Beyond T2 with three-electron density matrices: phosphinine (C₅H₅P) with C2–H2 at 1.3 Å, (6e, 6o)

The model geometry is planar C2v, with these bond lengths in Å: C1–C2, C1–C5 1.39; C2–C3, C4–C5 1.38; C3–P, C4–P 1.73; C1–H1 1.08; C2–H2, C5–H5 1.08; C3–H3, C4–H4 1.08. Angles: C5–C1–C2 122°, C3–C2–C1 123°, H2–C2–C1 118°, H3–C3–C2 118°. From there C2–H2 is set to 1.3 Å, the pieces moving rigidly. H is the Coulomb Hamiltonian of 6 electrons in the 6 natural orbitals of a ¹A′ CASSCF/6-31G solution, with 22 inner orbitals (19 a′, 3 a″) kept full. This finite model is defined by its integrals in double precision, and its lower bounds say nothing about the continuum.

Orbitals (Cs labels; main atomic weights):
1 (a′): σ(C1–C2); C1 2p 39%, C2 2p 31%
2 (a′): σ(C2–H2); H2 1s 46%, C2 2p 43%
3 (a″): π(C1–C2, C2–C3); C2 2p 45%, C1 2p 38%
4 (a″): π*(C1–C2); C2 2p 44%, C1 2p 38%
5 (a′): σ*(C2–H2); H2 1s 52%, C2 2p 28%
6 (a′): σ*(C1–C2); C2 2p 32%, C1 2p 28%, C1 2s 21%

The determinant Φ with occupations |222000⟩ lies at −532.8205 hartree. E is H's lowest singlet eigenvalue, in millihartree (mEh) from there, and −E will be called the correlation energy. How much of the gap that the two-electron conditions leave do the four three-electron conditions close, and which of them matter?

Energy bounds are rounded outwards (lower ones down, upper ones up). The gaps and percentages that follow come from the printed numbers.

⟨H⟩ is linear in the one- and two-electron density matrices (the moments), so its minimum under conditions that every state obeys is a lower bound, here certified in interval arithmetic. The minimizing moments are called the optimum. With annihilators a, occupations n = a†a and their total N, ⟨B†B⟩ ≥ 0 for any linear combination B of monomials aa (D), a†a† (Q) or a†a (G). For aaa (T1) or a†aa (T2), the three-electron terms cancel in ⟨B†B + BB†⟩ ≥ 0. The moments are spin-invariant, and obey the sum rules ⟨X(N − 6)⟩ = ⟨XS_z⟩ = 0 for X = 1 or a†a.

Full CI (95 ¹A′ functions) gives a state Ψ with the leading weights |222000⟩ 0.954, |202020⟩ 0.015, |220200⟩ 0.013, |121101⟩ 0.0075, |022002⟩ 0.0034, |211110⟩ 0.0024. Ψ proves E ≤ −69.5775 and is numerically exact, so a lower bound's gap to that is its own slack. With two-electron moments alone:
conditions | E ≥ | gap | gap over −E | seconds
DQG | −74.04 | 4.4625 | 6.4% | 0.08
DQG+T1 | −70.542 | 0.9645 | 1.4% | 0.1
DQG+T1+T2 | −69.7513 | 0.1738 | 0.25% | 0.6

T1 and T2 each ask only that a sum of two squares be positive. With three-electron moments as further unknowns, each square can be held positive alone: ⟨B†B⟩ ≥ 0 for B of type aaa (D3) and a†a†a† (Q3), which add up to T1, and a†aa (E3) and a†a†a (F3), which add up to T2. The sum rules, now also with X = a†a†aa, tie the 20 electron triples to the 15 pairs. The unknowns grow from 204 to 1,579, and the new conditions are matrices of these sizes, by spatial symmetry.
operators | a′ | a″
D3, Q3, spin 1/2 | 36 | 34
D3, Q3, spin 3/2 | 8 | 12
E3, F3, spin 1/2 | 112 | 104
E3, F3, spin 3/2 | 44 | 46

Each line below adds some of them to DQG+T1+T2. An eigenvalue is the least value of a condition's mean square over B with coefficients of norm 1, and the last column has those below −10⁻⁵ of the conditions left out, at the optimum found. That optimum is uncertified. Its three-electron moments do not enter ⟨H⟩ and need not be unique, so one violated inequality can sometimes be mended at no cost, even where the whole condition cannot.
added | E ≥ | gap over −E | share of the DQG+T1+T2 gap closed | seconds | eigenvalues
D3 and Q3 | −69.7512 | 0.25% | 0.1% | 5.1 | E3 −0.0016, F3 −0.0018
E3 | −69.5909 | 0.019% | 92% | 6.1 | Q3 −0.00010, F3 −0.00016
F3 | −69.5941 | 0.024% | 90% | 6.3 | D3 −0.00017, E3 −0.00027
E3 and F3 | −69.5800 | 0.0036% | 99% | 7.0 | –
all four | −69.5799 | 0.0034% | 99% | 7.6 | –

With D3 and Q3, the optimum violates F3, for example on orbitals 2 [σ(C2–H2)], 3 [π(C1–C2, C2–C3)] and 5 [σ*(C2–H2)]. Take B₁ = a†₃↑a†₅↑a₂↓ and B₂ = a†₂↑a†₃↑a₅↓.
rounded mean of | Ψ | optimum
B₁†B₁ = n₂↓(1−n₃↑)(1−n₅↑) = n₂↓ − n₂↓n₃↑ − n₂↓n₅↑ + n₂↓n₃↑n₅↑ | 0.01743 | 0.01767
B₂†B₂ = (1−n₂↑)(1−n₃↑)n₅↓ | 0.00035 | 0.00020
B₁†B₂ = (1−n₃↑)a†₂↑a†₂↓a₅↓a₅↑ | −0.00236 | −0.00210
In the last column the cross term's size exceeds the Cauchy–Schwarz limit √(0.01767×0.00020) = 0.00188. For B = B₁ + 7B₂, ⟨B†B⟩ = 0.01767 + 49×0.00020 − 14×0.00210 = −0.00193, against 0.00154 in Ψ. T2 lets this pass, because the optimum's ⟨BB†⟩ is about 45, which makes up for it. Imposing this 2×2 block alone gains next to nothing.

The optima can be compared with Ψ. In this selection, n with no arrow counts both spins, and S is an orbital's spin.
rounded mean of | Ψ | all four | DQG+T1+T2 | DQG
n₁ | 1.982 | 1.982 | 1.981 | 1.979
n₂ | 1.963 | 1.963 | 1.963 | 1.961
n₃ | 1.961 | 1.961 | 1.961 | 1.956
n₄ | 0.039 | 0.039 | 0.039 | 0.044
n₅ | 0.037 | 0.037 | 0.037 | 0.039
n₆ | 0.018 | 0.018 | 0.019 | 0.020
a†₅↑a†₅↓a₂↓a₂↑ | −0.124 | −0.124 | −0.124 | −0.131
a†₄↑a†₄↓a₃↓a₃↑ | −0.114 | −0.114 | −0.115 | −0.121
a†₆↑a†₆↓a₁↓a₁↑ | −0.060 | −0.060 | −0.060 | −0.065
S₃·S₄ | −0.006 | −0.006 | −0.006 | −0.005
S₁·S₆ | −0.005 | −0.005 | −0.005 | −0.005

So −69.5799 ≤ E ≤ −69.5775. The three-electron conditions divide the gap by about 0.1738/0.0024 = 72, for 13 times the run time.